Sharing out the kinetic energy in H₈⁷⁺ as a piece of the square lattice

Nuclei 1–8, each of charge 1, are fixed in the xy plane at (0,0), (1,0), (1,1), (2,1), (3,1), (4,0), (4,1) and (5,0), in units of 0.5. An electron in ℝ³, at distances r₁, …, r₈ from them, has H = −½Δ − 1/r₁ − … − 1/r₈ in atomic units. How well do fragments of fewer than 8 nuclei bound its ground energy E from below?

Bounds are rounded outwards (lower ones down, upper ones up). Gaps, and the percentages of them closed, come from the printed bounds.

The point group C₂v makes the sites within {1,8}, {2,6}, {3,7} and {4,5} equivalent. The distances are
site | to 1 | to 2 | to 3 | to 4 | to 5 | to 6 | to 7 | to 8
1 | 0 | 0.5 | 0.707 | 1.12 | 1.58 | 2 | 2.06 | 2.5
2 | 0.5 | 0 | 0.5 | 0.707 | 1.12 | 1.5 | 1.58 | 2
3 | 0.707 | 0.5 | 0 | 0.5 | 1 | 1.58 | 1.5 | 2.06
4 | 1.12 | 0.707 | 0.5 | 0 | 0.5 | 1.12 | 1 | 1.58

If H is an average of Hamiltonians with charges on fewer sites, E is at least the average of their ground energies, since H's ground state is a trial state for each of these fragments. If each fragment's weight is shared among its images under C₂v, it's enough to match the total charges 2 on {1,8}, 2 on {2,6}, 2 on {3,7} and 2 on {4,5}. Single atoms do best with charge 8 each and the weights 1/4, 1/4, 1/4 and 1/4, which gives E ≥ −32. For more sites, a search with linear programs picks weights, and charges in steps of 0.5. Beyond pairs it skips some sets of sites, favouring the most spread out. Pairs are certified in spheroidal coordinates, larger fragments by Birman–Schwinger.

With nearest-neighbour pairs:
−½Δ − 4/r₁ − 4/r₂ (sites 0.5 apart) ≥ −17.65, weight 1/2
−½Δ − 4/r₃ − 4/r₄ (sites 0.5 apart) ≥ −17.65, weight 1/2
The charges add up: (1/2)(4) = 2 on {1,8}; (1/2)(4) = 2 on {2,6}; (1/2)(4) = 2 on {3,7}; (1/2)(4) = 2 on {4,5}. So E ≥ −(1/2)(17.65) − (1/2)(17.65) ≥ −17.65.

With all pairs:
−½Δ − 4/r₁ − 4/r₅ (sites 1.58 apart) ≥ −10.68, weight 1/2
−½Δ − 4/r₂ − 4/r₇ (sites 1.58 apart) ≥ −10.68, weight 1/2
The charges add up: (1/2)(4) = 2 on {1,8}; (1/2)(4) = 2 on {2,6}; (1/2)(4) = 2 on {3,7}; (1/2)(4) = 2 on {4,5}. So E ≥ −(1/2)(10.68) − (1/2)(10.68) ≥ −10.68.

With triples:
−½Δ − 3/r₁ − 2.5/r₄ − 3/r₆ (sites 1.12, 2, 1.12 apart) ≥ −9.11, weight 5/18
−½Δ − 3/r₁ − 2.5/r₄ − 3/r₇ (sites 1.12, 2.06, 1 apart) ≥ −9.34, weight 7/18
−½Δ − 1.5/r₂ − 2/r₃ − 3/r₇ (sites 0.5, 1.58, 1.5 apart) ≥ −7.07, weight 1/6
−½Δ − 2.5/r₂ − 2/r₄ − 3/r₆ (sites 0.707, 1.5, 1.12 apart) ≥ −8.83, weight 1/6
The charges add up: (5/18)(3) + (7/18)(3) = 2 on {1,8}; (5/18)(3) + (1/6)(1.5) + (1/6)(5.5) = 2 on {2,6}; (7/18)(3) + (1/6)(5) = 2 on {3,7}; (5/18)(2.5) + (7/18)(2.5) + (1/6)(2) = 2 on {4,5}. So E ≥ −(5/18)(9.11) − (7/18)(9.34) − (1/6)(7.07) − (1/6)(8.83) ≥ −8.82.

With quadruples:
−½Δ − 2/r₁ − 2/r₃ − 2/r₅ − 2/r₆ (sites 0.707, 1.58, 2, 1, 1.58, 0.707 apart) ≥ −8.45, weight 1
Its images average to H, so E ≥ −8.45.

All 8 nuclei together, with 11 Sturmian shells each, give −8.1665 ≤ E ≤ −8.1583 in 1.5 s. Gaps are measured from −8.1583.
fragments | site sets tried | lower | gap/(−E) | previous gap closed | added time
atoms | 4 | −32 | 292% | – | –
nearest-neighbour pairs | 4 | −17.65 | 116% | 60% | 70 ms
all pairs | 16 | −10.68 | 31% | 73% | 0.5 s
triples | 16 | −8.82 | 8.1% | 74% | 26 s
quadruples | 13 | −8.45 | 3.6% | 56% | 31 s

By weight, the chosen pairs are 1.58 apart, against 1.17 over all 28 pairs. Searching again without one pair and its equivalents takes −10.68 to −11.06 for {1,5} and −10.77 for {2,7}. The pair bound lets each fragment choose its own state, with these uncertified moments:
state | ⟨−½Δ⟩ | ⟨1/r⟩ at 1,8 | ⟨1/r⟩ at 2,6 | ⟨1/r⟩ at 3,7 | ⟨1/r⟩ at 4,5
{1,5}, charges 4, 4 | 7.43 | 2.26 | – | – | 2.26
{2,7}, charges 4, 4 | 7.43 | – | 2.26 | 2.26 | –
all 8 | 2.4 | 0.870 | 1.28 | 1.37 | 1.79
On average they pay 7.43 of kinetic energy for 18.1 of attraction, where the real state pays 2.4 for 10.6.

The nuclei repel by at least 31.46, so the −17.65 from nearest-neighbour pairs, unlike the atoms' bound, puts this geometry above −0.5, the energy of hydrogen and 7 distant bare nuclei.